Boundary terms in a cluster bound for the Kondo–Hubbard model on the triangular lattice at n = 2/5

Spin-½ electrons move on an infinite two-dimensional lattice. Each site i also has a localized spin ½, labelled i′. The bond vectors, in the lattice basis, are (1,0), (0,1), (1,1). Each site has six bonds.

  H = −Σ_bonds t T_ij + Σ_sites [U d_i + J_K S_i·S_i′],

with T_ij = Σ_σ (c†_iσ c_jσ + h.c.), n_i = n_i↑ + n_i↓, d_i = n_i↑ n_i↓ and S_i the spin at i. Here t = 1, U = 8 and J_K = −2. There are n = 2/5 electrons per site, and e is the ground-state energy per site.

Take the cluster 00 01 10 11, with sites numbered 1 to 4 in that order. Sites are named by position, so 10 is the site at (1,0). Which equalities between the means of equivalent operators raise its lower bound on e most, starting from equal weights?

Bounds are rounded outwards (lower ones down, upper ones up). Gaps and percentages come from the printed numbers.

Averaging a ground state over the lattice's symmetries keeps its energy and gives equivalent terms equal means. So if a cluster operator h has the same total coefficient, for each type of term, as one cell of H − μ Σ n_i, then e − 0.4μ = ⟨h⟩, which is at least the lowest level λ of h over all sectors of particle number and Sᶻ. Each bound has its own best μ, and a cluster's means refer to a mixture of the lowest states of h with the right density. The cluster has the bonds 12 13 14 24 34. Equal weights give
  h = −0.6(T_12 + T_13 + T_14 + T_24 + T_34) − 0.5(S_1·S_1′ + S_2·S_2′ + S_3·S_3′ + S_4·S_4′) + 2(d_1 + d_2 + d_3 + d_4) − μ[0.25(n_1 + n_2 + n_3 + n_4)],
and e ≥ −2.3186 at μ ≈ −4.38. The largest sector has 346 states. Some of the means that should agree are (uncertified)
  d_1 0.027, d_2 0.010;
  T_12 0.756, T_14 0.898;
  n_1 0.472, n_2 0.328.

Upper bounds come from trial states. Uncorrelated sites, filled at random so as to minimize just the on-site terms, have energy −0.2. A Fermi sea among frozen local spins (a net spin of 0.05 per site) gives e ≤ −1.3692. Separate strips holding 11/15 of the bonds, in matrix-product states of bond dimension 50, give e ≤ −1.2585. A gap is the distance from a lower bound to −1.3692, relative to the energy −0.2 + 1.3692 = 1.1692 gained over the uncorrelated sites.

If operators F and G are equivalent in the lattice, a multiple of F − G may be added to h, and the best one forces ⟨F⟩ = ⟨G⟩. Below, operators are averaged over the permutations generated by (2 3) and (1 4). We write X_ij = Σ_σ (c†_iσ c_jσ + h.c.) n_i,−σ and S_ij = ½ c†_i σ c_j + h.c. (σ being the Pauli matrices). For the five types of operator whose means disagree most, among simple ones on up to three orbitals, imposing just the most violated relation gives
  S_1′·S_2′ − S_1′·S_4′, with mean 0.442: e ≥ −2.3150;
  n_1 S_1′·S_2′ − n_1 S_1′·S_4′, with mean 0.255: e ≥ −2.3151;
  n_1 S_2′·S_4′ − n_2 S_1′·S_4′, with mean 0.199: e ≥ −2.3152;
  n_1 − n_2, with mean 0.144: e ≥ −2.2835;
  T_14 − T_12, with mean 0.142: e ≥ −2.2869.
Each step below makes such trials and keeps the best, reoptimizing all coefficients. An arrow is a translation, and ~ another symmetry.
step | F | G | their sites | ⟨F⟩, ⟨G⟩ before | both after | lower bound | its rise as a share of the starting gap
1 | n_1 | n_2 | 00 → 01 | 0.472, 0.328 | 0.400 | −2.2835 | 3.7%
2 | S_2′·S_12 | S_1′·S_14 | 01 00 ~ 00 11 | 0.097, 0.054 | 0.076 | −2.2771 | 0.7%
3 | X_14 | X_21 | 00 11 ~ 01 00 | 0.115, 0.094 | 0.105 | −2.2742 | 0.3%
4 | S_1·S_4′ | S_1′·S_2 | 00 11 ~ 00 01 | 0.021, 0.010 | 0.012 | −2.2733 | 0.1%
5 | S_2′·S_14 | S_1′·S_24 | 01 00 11 ~ 00 01 11 | 0.034, 0.026 | 0.027 | −2.2724 | 0.1%
6 | T_14 | T_12 | 00 11 ~ 00 01 | 0.771, 0.766 | 0.767 | −2.2720 | 0.04%
7 | n_1 S_2′·S_4′ | n_2 S_1′·S_4′ | 00 01 11 ~ 01 00 11 | −0.044, −0.061 | −0.050 | −2.2719 | 0.01%

At step 2 the largest mismatch, 0.445 between S_1′·S_2′ and S_1′·S_4′, would have gained 0.0027, against 0.0064 for the one kept. Steps 2, 3, 4, 5 and 7 bring in operators that h did not contain. Rounded to three decimals, the final certificate, at μ = −4.3, adds to h
  0.278(n_1 − n_2) + 0.178(S_2′·S_12 − S_1′·S_14) + 0.309(X_14 − X_21) + 0.268(S_1·S_4′ − S_1′·S_2) + 0.196(S_2′·S_14 − S_1′·S_24) + 0.113(T_14 − T_12) + 0.01(n_1 S_2′·S_4′ − n_2 S_1′·S_4′).
With 0, 1, 2, … electrons the lowest levels are about 0.00, −0.552, −0.552, 0.53, 2.51, 5.09, 8.04, 12.08, 16.58. The proved minimum gives e ≥ −0.5520 − 4.3 × 0.4 = −2.2720. A separate certificate, not shown, has less rounded coefficients, and its own minimum over all particle numbers gives −2.2719.

Optimizing the weights of H's terms imposes 4 relations and gives −2.2756. Whole families (on any orbitals, primed or not), with P_ij = c†_i↑ c†_i↓ c_j↓ c_j↑ + h.c., Y_ij = Σ_σ (c†_iσ c_jσ + h.c.)(n_i,−σ − n_j,−σ)² and R_kij = c†_k↑ c†_k↓ (c_i↓ c_j↑ + c_j↓ c_i↑) + h.c., add to that:
family | more relations | lower bound | share of that gap closed
+ S_k·S_ij | 4 | −2.2710 | 0.5%
+ n_k S_i·S_j | 10 | −2.2712 | 0.5%
+ S_i·S_j | 4 | −2.2719 | 0.4%
+ d_k S_i·S_j | 10 | −2.2739 | 0.2%
+ X_ij | 2 | −2.2749 | 0.1%
+ Y_ij | 1 | −2.2749 | 0.1%
+ R_kij | 1 | −2.2749 | 0.1%
+ n_i n_j | 1 | −2.2751 | 0.1%
+ the families on up to two orbitals together | 12 | −2.2718 | 0.4%
+ the families on up to three orbitals together | 39 | −2.2696 | 0.7%
The single families' largest mismatches at the optimized weights are S_2′·S_14 0.054 against S_1′·S_24 0.017; n_1 S_2′·S_4′ 0.028 against n_2 S_1′·S_4′ −0.210; S_1′·S_2′ 0.100 against S_1′·S_4′ −0.343; d_1 S_1′·S_2′ 0.000 against d_1 S_1′·S_4′ −0.013; X_12 0.106 against X_14 0.103; Y_12 0.212 against Y_14 0.206; R_124 0.106 against R_214 0.103; n_1 n_2 0.086 against n_1 n_4 0.082.
The families n_k T_ij, P_ij, n_i d_j, d_i d_j and d_k T_ij, with six relations in all, gain next to nothing alone and have no row. The last row took 0.3 s from a warm start, and the seven chosen relations reach 95% of its gain over their starting point.

The gap 0.9004 of the best bound splits among the terms of H by the difference of their uncertified means:
term | coefficient per site | mean in the bound | in the best trial state | part of the gap
S_i·S_i′ | −2 | 0.0537 | 0.0481 | 0.011
d_i | 8 | 0.0175 | 0.0308 | 0.106
T_ij | −3 | 0.7674 | 0.5063 | 0.783

Result: −2.2696 ≤ e ≤ −1.3692, a gap of 77%. The lower bound comes from adding the families on up to three orbitals together, by a separate certificate that is not shown.